Zero-point isotope shift between ¹³⁸Ba³⁵Cl and ¹³⁸Ba³⁷Cl

The ²Σ⁺ state of ¹³⁸Ba³⁵Cl, not rotating and with electron spin ignored, is modelled in cm⁻¹ on the whole line by

H = −0.870215 d²/dx² + V, V = 21800y² − 100y³ + 700y⁴ − 400y⁵, y = 1 − e⁻ˣ < 1.

Here x = 1.2(r − 2.709) for a bond length r in Å, and the reduced mass 27.8954 u gives the kinetic coefficient K = 0.870215. V was fitted to CCSD(T)/def2-TZVPP energies from 2.46 to 3.05 Å (rms error 1 cm⁻¹ about its unrounded minimum) and made to keep a single well outside that range; the rounded numbers define H.

For ¹³⁸Ba³⁷Cl (reduced mass 29.1517 u) V is the same and K = 0.832713. With E(K) the lowest eigenvalue, bound Δ = E(0.870215) − E(0.832713), and the rms spread of r in ¹³⁸Ba³⁵Cl. All claims are about this model, not about experiment.

Bounds, including derived ones and any figure marked "at least", are rounded outwards (lower ones down, upper ones up). Percentages of Δ come from the printed bounds, and ⟨V⟩ is the printed upper bound less the kinetic energy.

Sturm's theorem gives V ≥ 21800(y − 7×10⁻⁶)² − 0.006, a Morse curve, so at each K used below

E(K) ≥ 0.999993√(21800K) − K/4 − 0.006.

This is 137.5095 for ¹³⁸Ba³⁵Cl and 134.5184 for ¹³⁸Ba³⁷Cl. The state exp(−px − be⁻ˣ) has kinetic energy Kp/2. For ¹³⁸Ba³⁵Cl, p = 157.8 and b = 158.3 give 68.6599635 and ⟨V⟩ ≈ 68.8765731, so E ≤ 137.5365366, with energy variance 0.009268. For ¹³⁸Ba³⁷Cl, p = 161.4 and b = 161.9 give 67.1999391 and ⟨V⟩ ≈ 67.3446026, so E ≤ 134.5445417, with energy variance 0.01044. From V ≥ 21800y² − 1, the next levels are at least 410.2 and 401.3. Temple's inequality subtracts 0.009268/272.66 and 0.01044/266.76, leaving the lower bounds 137.5365025 and 134.5445024.

Subtracting gives 2.964 ≤ Δ ≤ 3.019 with the Morse bound. But H is linear in K, so E(K) is concave, and the slope Δ/0.037502 lies between those of chords reaching a distance h further out on either side, to fictitious masses. Errors in E are then multiplied by 0.037502/h, while curvature costs more as h grows. With h = 0.03, the Morse formula gives E(0.900215) ≥ 139.8561 and E(0.802713) ≥ 132.0767, so

(139.8561 − 137.5365366)/0.03 ≤ Δ/0.037502 ≤ (134.5445417 − 132.0767)/0.03, or 2.89 ≤ Δ ≤ 3.09.

The table repeats this with three grades of bound on E, each also calculated at the fictitious masses. The last multiplies the trial state by a sextic in y (7 ms per mass), which gives [137.5365177, 137.5365178] and [134.5445176, 134.5445177] for the two real ones.

Δ from | Morse | Temple | Temple, 7 functions
subtraction | [2.964, 3.019] | [2.991960, 2.992035] | [2.9920000, 2.9920002]
h = 0.4 | [2.67, 3.52] | [2.67, 3.52] | [2.67, 3.52]
h = 0.1 | [2.86, 3.14] | [2.87, 3.13] | [2.87, 3.13]
h = 0.03 | [2.89, 3.09] | [2.93, 3.06] | [2.93, 3.06]
h = 0.008 | [2.82, 3.16] | [2.952, 3.033] | [2.952, 3.033]
h = 0.002 | [2.4, 3.6] | [2.956, 3.029] | [2.957, 3.028]

With the Morse bound, subtraction (1.8% of Δ) beats the best chords (6.7%, at h = 0.03). With Temple's, subtraction (0.0025% of Δ) beats the best chords (2.4%, at h = 0.002). With 7 functions, subtraction (6.7×10⁻⁶% of Δ) beats the best chords (2.4%, at h = 0.002). The table's best ends give 2.9920000 ≤ Δ ≤ 2.9920002 cm⁻¹. The harmonic rule √21800·(√0.870215 − √0.832713) = 3.000515 is too high by at least 0.0085; less the Morse term 0.037502/4 it is 2.991140, too low by at least 0.00086.

The slope dE/dK is ⟨−d²/dx²⟩. Chords to K = 0.870215 ± 0.0009, with 11 functions, put it between 78.89 and 78.932, so Heisenberg's inequality gives Var x ≥ 1/(4·78.932). In the other direction, the sum rule Σₙ(Eₙ − E₀)|x₀ₙ|² = 0.870215 gives Var x ≤ 0.870215/(E₁ − E₀). From V ≥ 21800y² − 1, E₂ ≥ 682, and Lehmann's method with 10 functions proves E₁ − E₀ ≥ 273.798. Dividing by the scale 1.2 Å⁻¹, the rms spread of r in ¹³⁸Ba³⁵Cl lies in [4.6898, 4.6981] pm. A grid solution has 4.6943 pm, with 0.32% of the sum rule beyond n = 1 (both uncertified). The harmonic value 4.68378 pm is too low by at least 0.0060 pm.

Gaps and ratios use the printed bounds unless stated. Intermediate decimals and uncertified values are each rounded from full precision.